A lower bound worked in full for thiourea (CH₄N₂S), (4e, 4o)

The model geometry is C2, with these bond lengths in Å: each C–N 1.36; C–S 1.66; N1–H1, N2–H3 1.01; N1–H2, N2–H4 1.01. Angles: N2–C–N1 115°, H1–N1–C 116°, H2–N1–C 122°. Dihedrals: N2–C–N1–H1 174°, H2–N1–C–N2 19°, S–C–N1–H1 −6°. H is the Coulomb Hamiltonian of 4 electrons in the 4 natural orbitals of a ¹A CASSCF/cc-pVDZ solution, with 18 inner orbitals (10 a, 8 b) kept full.

Orbitals (C2 labels; main atomic weights):
1 (a): σ(C–S); S 3p 50%, C 2p 27%
2 (b): π(C–S); S 3p 75%, C 2p 24%
3 (b): π*(C–N, C–S); C 2p 52%, S 3p 20%, non-valence 13%
4 (a): σ*(C–S); S 3p 47%, C 2p 20%

With E_pq = Σ_σ a†_pσ a_qσ, and leaving out the constant energy of the nuclei and inner orbitals, H = Σ h_pq E_pq + ½ Σ (pq|rs)(E_pq E_rs − δ_qr E_ps). The integrals below, rounded to whole millihartrees (mEh), define this finite model, whose lower bounds say nothing about the continuum. Those not related to them by permutation symmetry are zero.
h₁₁ = −1918, h₂₂ = −1592, h₃₃ = −1241, h₄₄ = −1231, h₁₄ = 72, h₂₃ = 27
(11|11) = 534, (22|22) = 419, (33|33) = 444, (44|44) = 534, (11|22) = 414, (11|33) = 439, (11|44) = 520, (22|33) = 384, (22|44) = 423, (33|44) = 441
(12|12) = 29, (13|13) = 49, (14|14) = 133, (23|23) = 94, (24|24) = 28, (34|34) = 29
(11|14) = −66, (11|23) = −35, (12|13) = −16, (12|24) = 1, (12|34) = 21, (13|24) = 4, (13|34) = −24, (14|22) = −2, (14|23) = 86, (14|33) = −74, (14|44) = −59, (22|23) = 17, (23|33) = −54, (23|44) = −26, (24|34) = −2

Enclose its lowest singlet energy E by a trial state and a certificate short enough to check.

Energy bounds are rounded outwards (lower ones down, upper ones up), and floors on eigenvalues and the certificate's constant are rounded down. Gaps come from the printed energies.

The determinant Φ with occupations |2200⟩ has E₀ = 2h₁₁ + 2h₂₂ + (11|11) + (22|22) + 4(11|22) − 2(12|12) = −4469. These orthogonal functions have its spin:
E₃₂E₄₁Φ, with squared norm 4 and coupling to Φ −2(13|24) + 4(14|23) = 336
E₄₁²Φ/2, with coupling to Φ (14|14) = 133, lies −2h₁₁ + 2h₄₄ − (11|11) + (44|44) − 4(11|22) + 4(22|44) + 2(12|12) − 2(24|24) = 1412 above it
E₃₂²Φ/2, with coupling to Φ (23|23) = 94
E₃₁²Φ/2, with coupling to Φ (13|13) = 49
E₃₁²E₄₂²Φ/4, with coupling to Φ 0
On Φ and these, H − E₀ has the lower triangle [0; 336, 5070; 133, 302, 1412; 94, 302, 0, 787; 49, −50, 29, 29, 1014; 0, 336, 94, 133, 28, 2209]. The coefficients 1, −0.06, −0.08, −0.09, −0.04, 0.02 give E ≤ −4469 − 41.5861/1.0309 ≤ −4509.33. Full CI, which is numerically exact, gives E ≤ −4510.794, so the correlation energy E₀ − E is 41.794 mEh.

On 4 electrons, H is a sum over pairs of K = (h + h′)/3 + v, where h and h′ act on the pair's two electrons and v is their repulsion. A singlet has on average 3 singlet and 3 triplet pairs. Each costs at least K's lowest eigenvalue for its spin (the D condition). The normalized pair 11 has 2×(−1918)/3 + 534 = −744.7, and 12 has (−1918 − 1592)/3 + 414 ± 29. Here are K's blocks, as rounded lower triangles, each with a floor on its eigenvalues that was proved by exact elimination.
Singlet 11, 14, 22, 23, 33, 44: [−744.7; −59.4, −396.7; 29.0, 1.4, −642.3; −22.6, 25.0, 36.8, −466.3; 49.0, −33.9, 94.0, −63.6, −383.3; 133.0, −49.5, 28.0, −2.8, 29.0, −286.7] ≥ −791.4
Singlet 12, 13, 24, 34: [−727.0; −42.0, −565.0; 23.0, 107.0, −490.0; 90.0, −74.0, −19.0, −354.0] ≥ −759.1
Triplet 12, 13, 24, 34: [−785.0; −10.0, −663.0; −21.0, −65.0, −546.0; −82.0, 26.0, −15.0, −412.0] ≥ −805.3
Triplet 14, 23: [−662.7; 17.0, −654.3] ≥ −676.1
So E ≥ −3×791.4 − 3×805.3 = −4790.1, a gap of 668% of the correlation energy.

Holes give the Q condition. The full shell has the Fock elements F₁₁ = −1918 + 534 + 2×414 − 29 + 2×439 − 49 + 2×520 − 133 = 1151, F₂₂ = −1592 + 419 + 2×414 − 29 + 2×384 − 94 + 2×423 − 28 = 1118, F₃₃ = −1241 + 444 + 2×439 − 49 + 2×384 − 94 + 2×441 − 29 = 1559, F₄₄ = −1231 + 534 + 2×520 − 133 + 2×423 − 28 + 2×441 − 29 = 1881, F₁₄ = −182 and F₂₃ = −114, and the energy tr(h + F) = −273. Its 4 holes have −F for h and the same repulsion, and form 3 singlet and 3 triplet pairs.
Singlet 11, 14, 22, 23, 33, 44: [−233.3; −7.5, −357.7; 29.0, 1.4, −326.3; −22.6, 25.0, 77.8, −414.3; 49.0, −33.9, 94.0, −22.6, −595.3; 133.0, 2.4, 28.0, −2.8, 29.0, −720.0] ≥ −756.1
Singlet 12, 13, 24, 34: [−313.3; −13.0, −415.3; 59.7, 107.0, −548.7; 90.0, −37.3, 10.0, −676.7] ≥ −702.5
Triplet 12, 13, 24, 34: [−371.3; 19.0, −513.3; −57.7, −65.0, −604.7; −82.0, −10.7, 14.0, −734.7] ≥ −752.6
Triplet 14, 23: [−623.7; 17.0, −602.3] ≥ −633.1
So E ≥ −273 − 3×756.1 − 3×752.6 = −4799.1, a gap of 690%.

Subtracting squares first does better. Let γ_pq = ⟨E_pq⟩ and Γ_pq,rs = Σ_στ ⟨a†_pσ a†_qτ a_sτ a_rσ⟩ = Γ_qp,sr = Γ_rs,pq in a real state, so that ⟨H⟩ = Σ h_pq γ_pq + ½ Σ (pr|qs) Γ_pq,rs. ‖B‖² is ⟨B†B⟩ summed over any spin components, P†_pq = a†_p↑a†_q↓ + a†_q↑a†_p↓ (one term if p = q), and σ_pq = a†_p σ a_q with Pauli's matrices.
s₁ = ‖σ₁₁ + 0.6σ₄₄ + 0.54σ₁₄ − 0.05σ₄₁‖² = 3.0075γ₁₁ + 1.9548γ₄₄ + 3.06γ₁₄ − 3Γ₁₁,₁₁ − 1.7882Γ₁₄,₁₄ − 2.6941Γ₁₄,₄₁ − 1.08Γ₄₄,₄₄ − 2.94Γ₁₁,₁₄ + 0.162Γ₁₁,₄₄ − 1.764Γ₁₄,₄₄
s₂ = ‖E₂₃ + 0.73E₁₄ + 0.19E₃₂ + 0.18E₄₁‖² = 0.0324γ₁₁ + 0.0361γ₂₂ + γ₃₃ + 0.5329γ₄₄ + 0.5653Γ₁₄,₄₁ + 1.0361Γ₂₃,₃₂ + 0.2628Γ₁₁,₄₄ + 0.6374Γ₁₂,₄₃ + 1.5284Γ₁₃,₄₂ + 0.38Γ₂₂,₃₃
s₃ = ‖P†₁₁ + 0.46P†₂₂ + 0.12P†₃₃ + 0.1P†₄₄‖² = 1.236 − γ₁₁ − 0.2116γ₂₂ − 0.0144γ₃₃ − 0.01γ₄₄ + 0.5Γ₁₁,₁₁ + 0.1058Γ₂₂,₂₂ + 0.0072Γ₃₃,₃₃ + 0.005Γ₄₄,₄₄ + 0.46Γ₁₁,₂₂ + 0.12Γ₁₁,₃₃ + 0.1Γ₁₁,₄₄ + 0.0552Γ₂₂,₃₃ + 0.046Γ₂₂,₄₄ + 0.012Γ₃₃,₄₄
s₄ = ‖P†₂₂ + 0.65P†₂₃ − 0.29P†₁₁ + 0.2P†₁₄‖² = 2.0091 − 0.1241γ₁₁ − 1.4225γ₂₂ − 0.4225γ₃₃ − 0.04γ₄₄ + 0.116γ₁₄ − 1.3γ₂₃ + 0.04205Γ₁₁,₁₁ + 0.04Γ₁₄,₁₄ + 0.04Γ₁₄,₄₁ + 0.5Γ₂₂,₂₂ + 0.4225Γ₂₃,₂₃ + 0.4225Γ₂₃,₃₂ − 0.116Γ₁₁,₁₄ − 0.29Γ₁₁,₂₂ − 0.377Γ₁₁,₂₃ + 0.4Γ₁₄,₂₂ + 0.26Γ₁₄,₂₃ + 0.26Γ₁₄,₃₂ + 1.3Γ₂₂,₂₃
s₅ = ‖E₁₄ − 0.14E₃₃ + 0.12E₃₂ + 0.08E₄₁‖² = 0.0064γ₁₁ + 0.0144γ₂₂ + 0.0196γ₃₃ + γ₄₄ − 0.0336γ₂₃ + 1.0064Γ₁₄,₄₁ + 0.0144Γ₂₃,₃₂ + 0.0196Γ₃₃,₃₃ + 0.16Γ₁₁,₄₄ + 0.24Γ₁₂,₄₃ + 0.0192Γ₁₃,₄₂ − 0.3024Γ₁₃,₄₃ − 0.0336Γ₂₃,₃₃
s₆ = ‖P†₂₂ − 0.47P†₁₁ + 0.07P†₃₃ + 0.01P†₄₄‖² = 1.2259 − 0.2209γ₁₁ − γ₂₂ − 0.0049γ₃₃ − 0.0001γ₄₄ + 0.11045Γ₁₁,₁₁ + 0.5Γ₂₂,₂₂ + 0.00245Γ₃₃,₃₃ + 0.00005Γ₄₄,₄₄ − 0.47Γ₁₁,₂₂ − 0.0329Γ₁₁,₃₃ − 0.0047Γ₁₁,₄₄ + 0.07Γ₂₂,₃₃ + 0.01Γ₂₂,₄₄ + 0.0007Γ₃₃,₄₄
s₇ = ‖E₁₃ + 0.83E₂₄ − 0.22E₁₂‖² = 0.0484γ₂₂ + γ₃₃ + 0.6889γ₄₄ − 0.44γ₂₃ + 0.0484Γ₁₂,₂₁ + Γ₁₃,₃₁ + 0.6889Γ₂₄,₄₂ − 0.44Γ₁₂,₃₁ − 0.3652Γ₁₄,₂₂ + 1.66Γ₁₄,₃₂
s₈ = ‖E₁₂ − 0.81E₂₁ − 0.63E₃₄ + 0.61E₄₃‖² = 0.6561γ₁₁ + γ₂₂ + 0.3721γ₃₃ + 0.3969γ₄₄ + 1.6561Γ₁₂,₂₁ + 0.769Γ₃₄,₄₃ − 1.62Γ₁₁,₂₂ + 2.2406Γ₁₃,₂₄ − 2.2482Γ₁₄,₂₃ − 0.7686Γ₃₃,₄₄

In ⟨H⟩ − 37.8s₁ − 146s₂ − 268.7s₃ − 77s₄ − 268s₅ − 18.2s₆ − 57.5s₇ − 41s₈, these coefficients change:
constant: −1.236×268.7 − 2.0091×77 − 1.2259×18.2 ≥ −509.13
γ₁₁: −1918 − 3.0075×37.8 − 0.0324×146 + 268.7 + 0.1241×77 − 0.0064×268 + 0.2209×18.2 − 0.6561×41 ≈ −1782.75
γ₂₂: −1592 − 0.0361×146 + 0.2116×268.7 + 1.4225×77 − 0.0144×268 + 18.2 − 0.0484×57.5 − 41 ≈ −1460.32
γ₃₃: −1241 − 146 + 0.0144×268.7 + 0.4225×77 − 0.0196×268 + 0.0049×18.2 − 57.5 − 0.3721×41 ≈ −1428.52
γ₄₄: −1231 − 1.9548×37.8 − 0.5329×146 + 0.01×268.7 + 0.04×77 − 268 + 0.0001×18.2 − 0.6889×57.5 − 0.3969×41 ≈ −1700.81
γ₁₄: 144 − 3.06×37.8 − 0.116×77 = 19.4
γ₂₃: 54 + 1.3×77 + 0.0336×268 + 0.44×57.5 ≈ 188.4
Γ₁₁,₁₁: 267 + 3×37.8 − 0.5×268.7 − 0.04205×77 − 0.11045×18.2 ≈ 240.8
Γ₁₂,₂₁: 29 − 0.0484×57.5 − 1.6561×41 ≈ −41.68
Γ₁₃,₃₁: 49 − 57.5 = −8.5
Γ₁₄,₁₄: 520 + 1.7882×37.8 − 0.04×77 ≈ 584.51
Γ₁₄,₄₁: 133 + 2.6941×37.8 − 0.5653×146 − 0.04×77 − 1.0064×268 ≈ −120.49
Γ₂₂,₂₂: 209.5 − 0.1058×268.7 − 0.5×77 − 0.5×18.2 ≈ 133.47
Γ₂₃,₂₃: 384 − 0.4225×77 ≈ 351.47
Γ₂₃,₃₂: 94 − 1.0361×146 − 0.4225×77 − 0.0144×268 ≈ −93.66
Γ₂₄,₄₂: 28 − 0.6889×57.5 ≈ −11.61
Γ₃₃,₃₃: 222 − 0.0072×268.7 − 0.0196×268 − 0.00245×18.2 ≈ 214.77
Γ₃₄,₄₃: 29 − 0.769×41 ≈ −2.53
Γ₄₄,₄₄: 267 + 1.08×37.8 − 0.005×268.7 − 0.00005×18.2 ≈ 306.48
Γ₁₁,₁₄: −132 + 2.94×37.8 + 0.116×77 ≈ −11.94
Γ₁₁,₂₂: 29 − 0.46×268.7 + 0.29×77 + 0.47×18.2 + 1.62×41 ≈ 2.7
Γ₁₁,₂₃: −32 + 0.377×77 ≈ −2.97
Γ₁₁,₃₃: 49 − 0.12×268.7 + 0.0329×18.2 ≈ 17.35
Γ₁₁,₄₄: 133 − 0.162×37.8 − 0.2628×146 − 0.1×268.7 − 0.16×268 + 0.0047×18.2 ≈ 18.84
Γ₁₂,₃₁: −32 + 0.44×57.5 = −6.7
Γ₁₂,₄₃: 172 − 0.6374×146 − 0.24×268 ≈ 14.62
Γ₁₃,₂₄: 42 − 2.2406×41 ≈ −49.86
Γ₁₃,₄₂: 172 − 1.5284×146 − 0.0192×268 ≈ −56.29
Γ₁₃,₄₃: −148 + 0.3024×268 ≈ −66.96
Γ₁₄,₂₂: 2 − 0.4×77 + 0.3652×57.5 ≈ −7.8
Γ₁₄,₂₃: 42 − 0.26×77 + 2.2482×41 ≈ 114.16
Γ₁₄,₃₂: 8 − 0.26×77 − 1.66×57.5 = −107.47
Γ₁₄,₄₄: −118 + 1.764×37.8 ≈ −51.32
Γ₂₂,₂₃: 34 − 1.3×77 = −66.1
Γ₂₂,₃₃: 94 − 0.38×146 − 0.0552×268.7 − 0.07×18.2 ≈ 22.41
Γ₂₂,₄₄: 28 − 0.046×268.7 − 0.01×18.2 ≈ 15.46
Γ₂₃,₃₃: −108 + 0.0336×268 ≈ −99
Γ₃₃,₄₄: 29 − 0.012×268.7 − 0.0007×18.2 + 0.7686×41 ≈ 57.28
Sharing each, unrounded, among its equal moments gives new integrals, and a new K.
Singlet 11, 14, 22, 23, 33, 44: [−706.90; −3.87, −697.17; 2.70, −5.52, −706.61; −2.10, 3.34, −2.33, −705.14; 17.35, −33.94, 22.41, −25.59, −522.81; 18.84, −31.72, 15.46, −2.83, 57.28, −520.91] ≥ −709.94
Singlet 12, 13, 24, 34: [−708.71; −6.95, −639.92; 2.23, −53.08, −642.32; 11.31, −54.25, 3.40, −604.64] ≥ −710.01
Triplet 12, 13, 24, 34: [−625.34; −0.25, −622.92; −0.23, 3.21, −619.10; −3.31, 6.25, 7.40, −599.58] ≥ −625.96
Triplet 14, 23: [−456.18; 110.81, −517.82] ≥ −602.02
So E ≥ −509.13 − 3×710.01 − 3×625.96 = −4517.04, a gap of 15%, and with the short trial state −4517.04 ≤ E ≤ −4509.33.

What each square buys, with the weights optimized afresh each time:
square | E ≥ with those up to it | E ≥ with all but it
s₁ | −4727 | −4744
s₂ | −4672.2 | −4580.0
s₃ | −4625.7 | −4625.8
s₄ | −4585.5 | −4570.0
s₅ | −4559.9 | −4554.9
s₆ | −4543.4 | −4531.0
s₇ | −4537.2 | −4539.9
s₈ | −4516.7 | −4537.2

A semidefinite program over all squares of aa, a†a† and a†a (DQG) certifies −4512.220 (a gap of 3.4%, in 0.06 s). Adding T1 and T2′, the sums of two squares of cubic operators whose three-electron terms cancel, gives −4510.864 (a gap of 0.17%, in 0.1 s).